Particular solutions in a convex pentagon

The vertices are A(0, 0), B(3, 1), C(2, 3), D(1, 3) and E(0, 1), anticlockwise. Enclose the lowest eigenvalues of the continuum −∇² with hard walls.

Bounds are rounded outwards (lower ones down, upper ones up), and the relative error ε is rounded up.

In polar coordinates about a corner, with θ = 0 on the next side and continuous across the polygon, write [ν] = J_ν(1.96r) sin νθ. If ν is a multiple of 180°/angle, this vanishes on both adjacent sides. The sum u of the terms below solves −∇²u = 1.96²u exactly, and is fitted to be small on the walls. Every fit starts from an accurate finite-element estimate of the level.

corner | angle | terms | r, θ at (1.4, 1.6) | value there
A | 71.57° | −2[2.515] | 2.126, 30.4° | −0.8242
B | 81.87° | 3.21[2.199] − 0.21[4.397] | 1.709, 42.9° | 1.5196
C | 116.57° | 0.35[1.544] + 0.92[3.088] − 0.81[4.633] | 1.523, 66.8° | 0.0890
D | 116.57° | 1.74[1.544] + 0.83[3.088] − 0.26[4.633] | 1.456, 42.5° | 0.9656
E | 153.43° | −0.39[1.173] + 0.87[2.346] − 1.95[3.519] | 1.523, 113.2° | −0.7450

side | u at its midpoint, corner by corner | proved bound on its size along the side
AB | −0.376 + 0.050 + 0.351 = 0.025 | 0.027
BC | 0.224 + 0.180 − 0.408 = −0.004 | 0.022
CD | 0.3951 + 0.1512 − 0.5331 = 0.0132 | 0.017
DE | −0.506 + 0.121 + 0.395 = 0.010 | 0.023
EA | −0.135 + 0.170 − 0.015 = 0.020 | 0.030

On the disc of radius 0.95 about (1.4, 1.6), the angular mean of u is 1.005 J₀(1.96r), whose square integrates to 1.005²π×0.95²(J₀² + J₁²), with J₀ = 0.304 and J₁ = 0.582 at the rim. So ‖u‖ ≥ 1.11. Then ε = (wall maximum)√area/‖u‖ ≤ 0.030√5.5/1.11 ≤ 0.064, and Moler–Payne puts a level between 1.96²/(1 ± ε), in [3.61, 4.11]. It is λ₁, since finite elements prove λ₂ ≥ 8.19. Longer sums, with the wavenumber refitted, give:

terms | relative error ε | lower | upper | time
16 | 0.014 | 3.81 | 3.93 | 0.2 s
24 | 0.0041 | 3.852 | 3.884 | 0.3 s
32 | 0.00047 | 3.8661 | 3.8698 | 0.3 s
40 | 8.8×10⁻⁶ | 3.867896 | 3.867965 | 0.4 s
48 | 5.0×10⁻⁷ | 3.8679288 | 3.8679328 | 0.4 s

With one corner left out and all 32 terms placed at the others, ε is 0.011 without E (ν = 1.173), 0.0082 without D (ν = 1.544), 0.0067 without C (ν = 1.544), 0.00058 without B (ν = 2.199) and 0.00028 without A (ν = 2.515).

Higher levels are enclosed in the same way, and numbered by finite-element bounds on their neighbours.

level | the one before ≤ | the next ≥ | ε, 48 terms | enclosure
2 | 3.87 | 10.0 | 1.4×10⁻⁶ | 8.266385 to 8.266409
3 | 8.27 | 14.0 | 1.3×10⁻⁶ | 10.187546 to 10.187573
4 | 10.2 | 17.1 | 5.3×10⁻⁶ | 14.31795 to 14.31811